The best shape of cluster for the Hubbard model on the stub chain at n = 1

Spin-½ electrons move on an infinite one-dimensional lattice with sites A, B and C in each cell. Each cell's bonds, with the far end's cell offset in brackets, are of two types:
  α (backbone): A–B, B–A(1), with t = 1
  β (stubs): A–C, with t = 2
Coordination numbers are 3 for A, 2 for B, and 1 for C.

  H = −Σ_bonds t T_ij + Σ_sites (U/2) q_i²,

with T_ij = Σ_σ (c†_iσ c_jσ + h.c.) and q_i = n_i − 1. Here U = 4. There is n = 1 electron per site, and e is the ground-state energy per site.

Which of these clusters of six sites gives the highest lower bound on e? Sites are named by position, so B1 is site B of cell 1.
  (a) A0 B0 C0 A1 B1 A2
  (b) B0 A1 B1 C1 A2 B2
  (c) A0 B0 A1 B1 C1 A2
  (d) A0 B0 C0 A1 B1 C1

Bounds are rounded outwards (lower ones down, upper ones up). Gaps come from the printed numbers.

Averaging a ground state over the lattice's symmetries keeps its energy and gives equivalent terms equal means. So if a cluster operator h has the same total coefficient, for each type of term, as one cell of H, then 3e = ⟨h⟩, which is at least the lowest level λ of h over all sectors of particle number and Sᶻ. Particle–hole symmetry makes a chemical potential unnecessary. A cluster's means refer to the lowest state of h, or to a mixture if there are several. A cell has two α bonds and one β bond, so with the sites numbered as listed, equal weights are:
cluster | bonds | shape | weight of a bond (α, β) | of a site (A, B, C)
(a) | α 12 24 45 56, β 13 | path | 1/2, 1 | 1/3, 1/2, 1
(b) | α 12 23 35 56, β 24 | tree | 1/2, 1 | 1/2, 1/3, 1
(c) | α 12 23 34 46, β 35 | tree | 1/2, 1 | 1/3, 1/2, 1
(d) | α 12 24 45, β 13 46 | tree | 2/3, 1/2 | 1/2, 1/2, 1/2

Upper bounds come from trial states. Uncorrelated sites, filled at random so as to minimize just the on-site terms, have energy 0. A Hartree–Fock state (local spins up to 0.42, a net spin of 0.17 per site) gives e ≤ −0.8798. A matrix-product state of bond dimension 16 gives e ≤ −0.9910, with Sᶻ = 1/2 per cell. A gap is the distance from a lower bound to −0.9910, relative to the energy 0.9910 gained over the uncorrelated sites.

N lists the particle numbers in one optimal mixture, with uncertified probabilities.
cluster | equal weights | optimized weights | gap | N | seconds
(a) | −1.3564 | −1.1371 | 15% | 5 (0.10), 6 (0.80), 7 (0.10) | 0.5
(b) | −1.2183 | −1.0167 | 2.6% | 5 (0.10), 6 (0.79), 7 (0.11) | 1
(c) | −1.3278 | −1.0134 | 2.3% | 6 | 0.3
(d) | −1.0571 | −1.0086 | 1.8% | 5 (0.01), 6 (0.98), 7 (0.01) | 0.3

Cluster (d) is best either way. Reweighting helps (c) most, by 0.3144.

The weights of (a) round to
  h = −1.58 T_12 − 0.33 T_24 − 0.07 T_45 − 0.02 T_56 − 2 T_13 + 2.13 q_1² − 0.12 q_4² − 0.01 q_6² + 1.88 q_2² + 0.12 q_5² + 2 q_3².
With 0, 1, 2, … electrons the lowest levels are about 6.00, 1.40, −2.05, −3.20, −3.368, −3.410, −3.412, −3.410, −3.368, −3.20, −2.05, 1.40, 6.00. The proved minimum gives e ≥ −3.4125/3 = −1.1375. A separate certificate, not shown, has less rounded coefficients, and its own minimum over all particle numbers gives −1.1371.

The weights of (c) round to
  h = −0.2(T_12 + T_46)/2 − 1.8(T_23 + T_34)/2 − 2 T_35 − 0.05(q_1² + q_6²)/2 + 2.05 q_3² + 2(q_2² + q_4²)/2 + 2 q_5².
The levels are about 6.00, 1.71, −1.31, −2.24, −3.039, −3.040, −3.040, −3.040, −3.039, −2.24, −1.31, 1.71, 6.00. The proved minimum gives e ≥ −3.0405/3 = −1.0135. A separate certificate with less rounded coefficients gives −1.0134.

For (d), h is the sum over rows of the coefficient times the average of the operators.
operators | equal share | mean at equal shares (uncertified) | optimized coefficient, rounded
T_ij on α bonds, total −2:
  T_12 | 1/3 | 0.75 | −0.31
  T_24 | 1/3 | 0.74 | −1.05
  T_45 | 1/3 | 0.78 | −0.64
T_ij on β bonds, total −2:
  T_13 | 1/2 | 1.64 | −0.17
  T_46 | 1/2 | 1.46 | −1.83
q_i² on A, total 2:
  q_1² | 1/2 | 0.31 | −0.03
  q_4² | 1/2 | 0.34 | 2.03
q_i² on B, total 2:
  q_2² | 1/2 | 0.18 | 2.03
  q_5² | 1/2 | 0.10 | −0.03
q_i² on C, total 2:
  q_3² | 1/2 | 0.27 | 0.26
  q_6² | 1/2 | 0.25 | 1.74
The levels are about 6.00, 1.91, −1.14, −2.53, −2.90, −3.024, −3.026, −3.024, −2.90, −2.53, −1.14, 1.91, 6.00. The proved minimum gives e ≥ −3.0259/3 ≥ −1.0087. A separate certificate with less rounded coefficients gives −1.0086. Equal weights let ⟨T_13⟩ exceed ⟨T_46⟩ by 0.18, and the optimum brings both to about 1.59.

The gap 0.0176 of (d) splits among the terms of H by the difference of their uncertified means:
term | coefficient per site | mean in the bound | in the best trial state | part of the gap
T_ij on α bonds | −2/3 | 0.6202 | 0.5464 | 0.0492
T_ij on β bonds | −2/3 | 1.5918 | 1.6331 | −0.0275
q_i² on A | 2/3 | 0.3185 | 0.3147 | −0.0025
q_i² on B | 2/3 | 0.1087 | 0.1067 | −0.0013
q_i² on C | 2/3 | 0.2720 | 0.2715 | −0.0003

Two shapes can share H, each adding its own λ. Pairing (d) with (a), (b) or (c) gains nothing at this precision.

Result: −1.0086 ≤ e ≤ −0.9910, a gap of 1.8%. The lower bound comes from the separate certificate for cluster (d). The best mean-field energy found, −0.8798, is too high by 0.1112 to 0.1288.

With U set to zero, the optimized bounds become (a) −1.8729, (b) −1.6330, (c) −1.6330 and (d) −1.6330, so now (b), (c) and (d) tie for best.